Building a superpotential for a Coulomb potential with an exponential well, one function at a time

In the continuum in three dimensions, H = −½∇² + V(r) in atomic units, with V(r) = −1/r − 0.5e^(−0.25r). Bound the lowest level E with ℓ = 0 and with ℓ = 1 by factorizing H. Errors are relative to the binding energy.

Bounds are rounded outwards (lower ones down, upper ones up). Errors come from the printed numbers, unless stated otherwise.

For ℓ = 0 and any φ(r), let A = d/dr − 1/r + φ. On reduced radial functions H = ½A†A + L, where L = V + ½(φ′ + 2φ/r − φ²), so E ≥ inf L (Barta), as A†A ≥ 0. If the solution of Au = 0 has a finite norm and energy, it gives the upper bound ⟨L⟩. Maximizing inf L is a convex problem. Of 27 candidate terms, each step adds the one that does best and can be rounded and proved in interval arithmetic, with near ties going to the shorter formula. A few of the others, picked by rank, are compared with it, using unrounded and uncertified optima. The tables give each step's bounds, L at a few radii, and the time to round and prove the lower bound. Errors are measured from the middle of the node count's interval.

1. Alone, a constant leaves an error of 4.3%. Using 1/(5 + r) instead would make it 3.6 times as large, and using e^(−0.2r) instead would make it 4.0 times as large. With φ = 1.1, L = 0.1/r − 0.605 − 0.5e^(−0.25r) ≥ −0.895, tightest at r ≈ 1.0. Here u = r exp(−1.1r).
2. Adding r/(25 + r²) removes 96% of the error. That gain would be 99% as large with r e^(−0.04r²), 92% with r/√(4 + r²) and under 1% with 1/r. With φ = 1.008 + 1.92r/(25 + r²), L = 0.008/r − 0.508032 − 0.5e^(−0.25r) + 2.88/(25 + r²) − 1.93536r/(25 + r²) − 3.7632r²/(25 + r²)² ≥ −0.8596, tightest at r ≈ 0.63 and 2.2. Here u = r (25 + r²)^(−0.96) exp(−1.008r).
3. Adding 1/(5 + r) removes 77% of the error. That gain would be 92% as large with r e^(−r²), 67% with r/√(0.25 + r²) and under 1% with 1/r. With φ = 1.31 + 0.74r/(25 + r²) − 1.5439/(5 + r), L = 0.31/r − 0.85805 − 0.5e^(−0.25r) − 1.5439/(r(5 + r)) + 2.022509/(5 + r) + 1.11/(25 + r²) − 0.9694r/(25 + r²) − 0.419863605/(5 + r)² + 1.142486r/((5 + r)(25 + r²)) − 1.0138r²/(25 + r²)² ≥ −0.85839, tightest at r ≈ 0.52 and 2.1.
4. Adding r e^(−r²) removes 51% of the error. That gain would be 66% as large with r/(1 + r²). With φ = 1.31 + 0.745r/(25 + r²) − 1.5484/(5 + r) + 0.0013r e^(−r²), φ′ = −0.745(5 + r)(r − 5)/(25 + r²)² + 1.5484/(5 + r)² + 0.0013(1 − 2r²)e^(−r²) and L ≥ −0.85821, tightest at r ≈ 0.34 and 1.2.
5. Adding r e^(−0.04r²) removes 58% of the error. That gain would be 47% as large with e^(−0.2r). With φ = 1.3 + 1.3r/(25 + r²) − 1.498/(5 + r) + 0.00136r e^(−r²) − 0.02045r e^(−0.04r²), φ′ = −1.3(5 + r)(r − 5)/(25 + r²)² + 1.498/(5 + r)² + 0.00136(1 − 2r²)e^(−r²) + 0.000818(2r² − 25)e^(−0.04r²) and L ≥ −0.858109, tightest at r ≈ 0.37, 1.1 and 2.1.

A validated node count gives −0.858036629 < E < −0.858036628.
step | lower | error | upper | error | L(0.2) | L(0.61) | L(1.2) | L(2.1) | L(4) | time
1 | −0.895 | 4.3% | −0.8570 | 0.12% | −0.581 | −0.870 | −0.892 | −0.853 | −0.764 | 8 ms
2 | −0.8596 | 0.18% | −0.8580289 | 0.00090% | −0.8443 | −0.8594 | −0.8584 | −0.8595 | −0.8444 | 40 ms
3 | −0.85839 | 0.041% | −0.85803565 | 0.00011% | −0.85649 | −0.85836 | −0.85809 | −0.85838 | −0.85260 | 80 ms
4 | −0.85821 | 0.020% | −0.8580355 | 0.00013% | −0.85803 | −0.85816 | −0.85820 | −0.85818 | −0.85255 | 0.1 s
5 | −0.858109 | 0.0084% | −0.858036554 | 8.7×10⁻⁶% | −0.857848 | −0.858072 | −0.858105 | −0.858108 | −0.85624 | 0.1 s

Refitting without one term multiplies the final unrounded error by 18 (a constant), 4.6 (r/(25 + r²)), 4.1 (1/(5 + r)), 3.5 (r e^(−r²)) and 2.4 (r e^(−0.04r²)). At step 5 the dual optimum (uncertified), the lowest-energy distribution that these terms can't rule out, puts probabilities 0.182, 0.486, 0.329 and 0.003 at r ≈ 0.352, 1.15, 2.07 and 8.04. Its ⟨r⟩ ≈ 1.33 and ⟨V⟩ ≈ −1.46 compare with the true 1.34 and −1.46.

For ℓ = 1, L = V + ½(φ′ + 4φ/r − φ²).

1. Alone, a constant leaves an error of 7.3%. Using 1/(10 + r) instead would make it 2.2 times as large, and using e^(−0.1r) instead would make it 2.5 times as large. With φ = 0.73, L = 0.46/r − 0.26645 − 0.5e^(−0.25r) ≥ −0.351, tightest at r ≈ 2.7. Here u = r² exp(−0.73r).
2. Adding r e^(−0.1r) removes 91% of the error. That gain would be 97% as large with r e^(−0.01r²). With φ = 0.55 + 0.0793r e^(−0.1r), L = 0.1/r − 0.15125 + 0.19825e^(−0.1r) − 0.04758r e^(−0.1r) − 0.003144245r²e^(−0.2r) − 0.5e^(−0.25r) ≥ −0.3291, tightest at r ≈ 2.4 and 7.8. Here u = r² exp(−0.55r + 7.93e^(−0.1r) + 0.793r e^(−0.1r)).
3. Adding e^(−0.5r) removes 97% of the error. That gain would be 98% as large with r/(100 + r²). With φ = 0.617 + 0.05942r e^(−0.1r) − 0.1157e^(−0.5r), L = 0.234/r − 0.1903445 + 0.14855e^(−0.1r) − 0.03963314r e^(−0.1r) − 0.0017653682r²e^(−0.2r) − 0.5e^(−0.25r) − 0.2314e^(−0.5r)/r + 0.1003119e^(−0.5r) + 0.006874894r e^(−0.6r) − 0.006693245e^(−r) ≥ −0.327051, tightest at r ≈ 1.9 and 4.2.

A validated node count gives −0.326990413 < E < −0.326990411.
step | lower | error | upper | error | L(0.8) | L(2) | L(3.2) | L(4.8) | L(8) | time
1 | −0.351 | 7.3% | −0.3254 | 0.49% | −0.101 | −0.340 | −0.347 | −0.321 | −0.277 | 7 ms
2 | −0.3291 | 0.65% | −0.326967 | 0.0072% | −0.2895 | −0.3285 | −0.3282 | −0.3274 | −0.3290 | 20 ms
3 | −0.327051 | 0.019% | −0.32699014 | 0.000083% | −0.326566 | −0.327044 | −0.327036 | −0.327038 | −0.32553 | 50 ms

At step 3 the dual optimum (uncertified), the lowest-energy distribution that these terms can't rule out, puts probabilities 0.335 and 0.665 at r ≈ 1.66 and 4.13. Its ⟨r⟩ ≈ 3.30 and ⟨V⟩ ≈ −0.592 compare with the true 3.34 and −0.592.

These factorizations alone put the excitation energy between 0.53098 and 0.53112.